Free energy of the Ising antiferromagnet on the martini lattice

The infinite martini lattice has sites A, B, C and D in each cell (x,y). The bonds are A–B, A–C, A–D(0,−1), B–C, B–D(−1,0), C–D and their translates, where a bare letter means cell 0. Each site has a spin + or −, and δᵢⱼ is 1 for equal spins and 0 otherwise. The Boltzmann weight has a factor (1/3)^δᵢⱼ for each bond. Up to a shift of the energy's zero, that is H = −ΣJσᵢσⱼ with βJ = −0.549. Z sums these weights on a box of N sites with free boundaries. Bound p = lim (ln Z)/N, which is −βf per site.

Bounds are rounded outwards (lower ones down, upper ones up). Gaps and percentages come from the printed numbers.

Label sublattices by x − y mod 3, and give the states +, − independent probabilities (7/8, 1/8) on A₀, B₂ and C₁; (3/11, 8/11) on A₁, A₂, B₀, B₁, C₀ and C₂; (5/6, 1/6) on D₀ and D₂; (1/12, 11/12) on D₁. By Gibbs–Bogoliubov, p is at least any state's entropy plus its mean log weight, here 0.4862 + 0.5367 ln(1/3), so p ≥ −0.1035.

Order the sites by y, then x, then letter, and write the weight as a product of one factor W per site, which depends on that site and on a few earlier ones, its shield. Summing over the last site turns its W into a number R(shield), and so on backwards, so each site multiplies Z by between min R and max R. Moving a positive factor from some sites in one W to their translates in another leaves p unchanged, and can make R more even. Each site is numbered 0, and its shield 1, 2, … is the first k of its list, but always includes those before the semicolon, with which it interacts.
A: D(0,−1); D(−1,0), D(1,−1), D(2,−1), D(3,−1), D(−2,0), D(4,−1), D(−3,0), D(5,−1), D(−4,0)
B: A, D(−1,0); D(1,−1), D(2,−1), D(3,−1), D(−2,0), D(4,−1), D(−3,0), D(5,−1), D(−4,0)
C: B, A; D(1,−1), D(−1,0), D(2,−1), D(3,−1), D(−2,0), D(4,−1), D(−3,0), D(5,−1)
D: C; D(1,−1), D(−1,0), D(2,−1), D(3,−1), D(−2,0), D(4,−1), D(−3,0), D(5,−1), D(−4,0)
Shield states are listed up to reversing all spins.

With nothing moved, only the sites that interact with site 0 matter.
A: W = (1/3)^δ₀₁, and R = 1/3 + 1 = 4/3 always.
B: W = (1/3)^(δ₀₁ + δ₀₂), so R(++) = 1/9 + 1 = 10/9, R(+−) = 2×1/3 = 2/3.
C: W = (1/3)^(δ₀₁ + δ₀₂), so R(++) = 1/9 + 1 = 10/9, R(+−) = 2×1/3 = 2/3.
D: W = (1/3)^δ₀₁, and R = 1/3 + 1 = 4/3 always.
Hence 4/3 × 2/3 × 2/3 × 4/3 ≤ e^(4p) ≤ 4/3 × 10/9 × 10/9 × 4/3, and −0.059 ≤ p ≤ 0.197.

At k = 1, move factors from 1,2 of C to 0,1 of B.
A: W = (1/3)^δ₀₁, and R = 1/3 + 1 = 4/3 always.
B: W = (1/3)^(δ₀₁ + δ₀₂) · (5/3)^δ₀₁, so R(++) = 5/27 + 1 = 32/27, R(+−) = 5/9 + 1/3 = 8/9.
C: W = (1/3)^(δ₀₁ + δ₀₂) · (3/5)^δ₁₂, and R = 1/15 + 3/5 = 2/3 always.
D: W = (1/3)^δ₀₁, and R = 1/3 + 1 = 4/3 always.
Hence 4/3 × 8/9 × 2/3 × 4/3 ≤ e^(4p) ≤ 4/3 × 32/27 × 2/3 × 4/3, and 0.013 ≤ p ≤ 0.085.

At k = 2, move factors from 1,2 of A to 2,0 of D; 1,2 of B to 0,2 of A and 1,2 of C to 0,1 of B.
A: W = (1/3)^δ₀₁ · (8/7)^δ₁₂ · (4/3)^δ₀₂, so R(++) = 32/63 + 8/7 = 104/63, R(+−) = 1/3 + 4/3 = 5/3.
B: W = (1/3)^(δ₀₁ + δ₀₂) · (3/4)^δ₁₂ · (5/3)^δ₀₁, and R = 5/36 + 3/4 = 8/9 always.
C: W = (1/3)^(δ₀₁ + δ₀₂) · (3/5)^δ₁₂, and R = 1/15 + 3/5 = 2/3 always.
D: W = (1/3)^δ₀₁ · (7/8)^δ₀₂, so R(++) = 7/24 + 1 = 31/24, R(+−) = 1/3 + 7/8 = 29/24.
Hence 104/63 × 8/9 × 2/3 × 29/24 ≤ e^(4p) ≤ 5/3 × 8/9 × 2/3 × 31/24, and 0.041 ≤ p ≤ 0.061.

At k = 3, move factors from 1,2 of A to 2,0 of D; 1,2 of B to 0,2 of A; 2,3 of C to 0,3 of A; 1,2 of C to 0,1 of B; 1,3 of C to 0,3 of B; 1,2 of D to 0,3 of C and 2,3 of B to 2,3 of A.
A: W = (1/3)^δ₀₁ · (8/7)^δ₁₂ · (4/3)^δ₀₂ · (37/38)^δ₀₃ · (79/78)^δ₂₃, so R(+++) = 0.5009 + 1.1575 = 1.6584, R(++−) = 0.5079 + 1.1128 = 1.6207, R(+−+) = 0.3246 + 1.3333 = 1.6579, R(+−−) = 0.3376 + 1.3149 = 1.6525.
B: W = (1/3)^(δ₀₁ + δ₀₂) · (3/4)^δ₁₂ · (5/3)^δ₀₁ · (37/38)^δ₀₃ · (78/79)^δ₂₃, so R(+++) = 0.13352 + 0.74051 = 0.87403, R(++−) = 0.13889 + 0.73026 = 0.86915, R(+−+) = 0.54094 + 0.33333 = 0.87427, R(+−−) = 0.548523 + 0.320453 ≈ 0.86898.
C: W = (1/3)^(δ₀₁ + δ₀₂) · (38/37)^(δ₁₃ + δ₂₃) · (3/5)^δ₁₂ · (31/29)^δ₀₃, so R(+++) = 0.07517 + 0.63287 = 0.70804, R(++−) = 0.06667 + 0.64138 = 0.70805, R(+−+) = R(+−−) = 0.36595 + 0.34234 = 0.70829.
D: W = (1/3)^δ₀₁ · (7/8)^δ₀₂ · (29/31)^δ₁₂, and R = 203/744 + 29/31 = 29/24 always.
Hence, rounding outwards, 1.6207 × 0.86897 × 0.70803 × 29/24 ≤ e^(4p) ≤ 1.6585 × 0.87427 × 0.70830 × 29/24, and 0.0465 ≤ p ≤ 0.0540.

Next, arbitrary moved factors are optimized for each side separately, the lower one by a local search. The upper bound is then the Markov entropy decomposition, which replaces the entropy per site by that of a site given its shield. Gaps are relative to Δ = p + 0.1308, the gain over uniformly random states, which is 0.182 at the midpoint of the best bounds.
k | shield states | p ≥ | p ≤ | gap/Δ | time
1 | 6 | 0.013 | 0.085 | 40% | 0.1 s
2 | 8 | 0.042 | 0.061 | 10% | 0.1 s
3 | 16 | 0.0501 | 0.0528 | 1.5% | 0.1 s
4 | 32 | 0.0508 | 0.0522 | 0.77% | 0.1 s
6 | 128 | 0.051427 | 0.051516 | 0.049% | 0.2 s
8 | 512 | 0.0514711 | 0.0514770 | 0.0032% | 0.5 s
10 | 2,048 | 0.05147390 | 0.05147427 | 0.00020% | 7 s

The Bethe approximation, 0.0849, lies 18% of Δ above the best upper bound. At k = 8, the upper bound is 0.197 with nothing moved, no better with one-site factors, 0.0514855 with pairs, no better with triples and 0.0514770 with four-site factors, as with all factors.

The local distribution that attains the k = 10 upper bound has, uncertified, ⟨δᵢⱼ⟩ = 0.304, against 0.358 in the product state. With the weight (1/3)^(δᵢⱼ) changed to w^(δᵢⱼ), the bounds on p are these.
w | product state ≥ | k = 8 ≥ | k = 8 ≤
1/8 | −0.469 | −0.33135 | −0.33083
1/5 | −0.318 | −0.16174 | −0.16162
1/4 | −0.235 | −0.073063 | −0.073024
1/3 | −0.104 | 0.0514711 | 0.0514770
2/5 | 0.007 | 0.1376078 | 0.1376090
1/2 | 0.173 | 0.25218473 | 0.25218481
2/3 | 0.389 | 0.41765673 | 0.41765674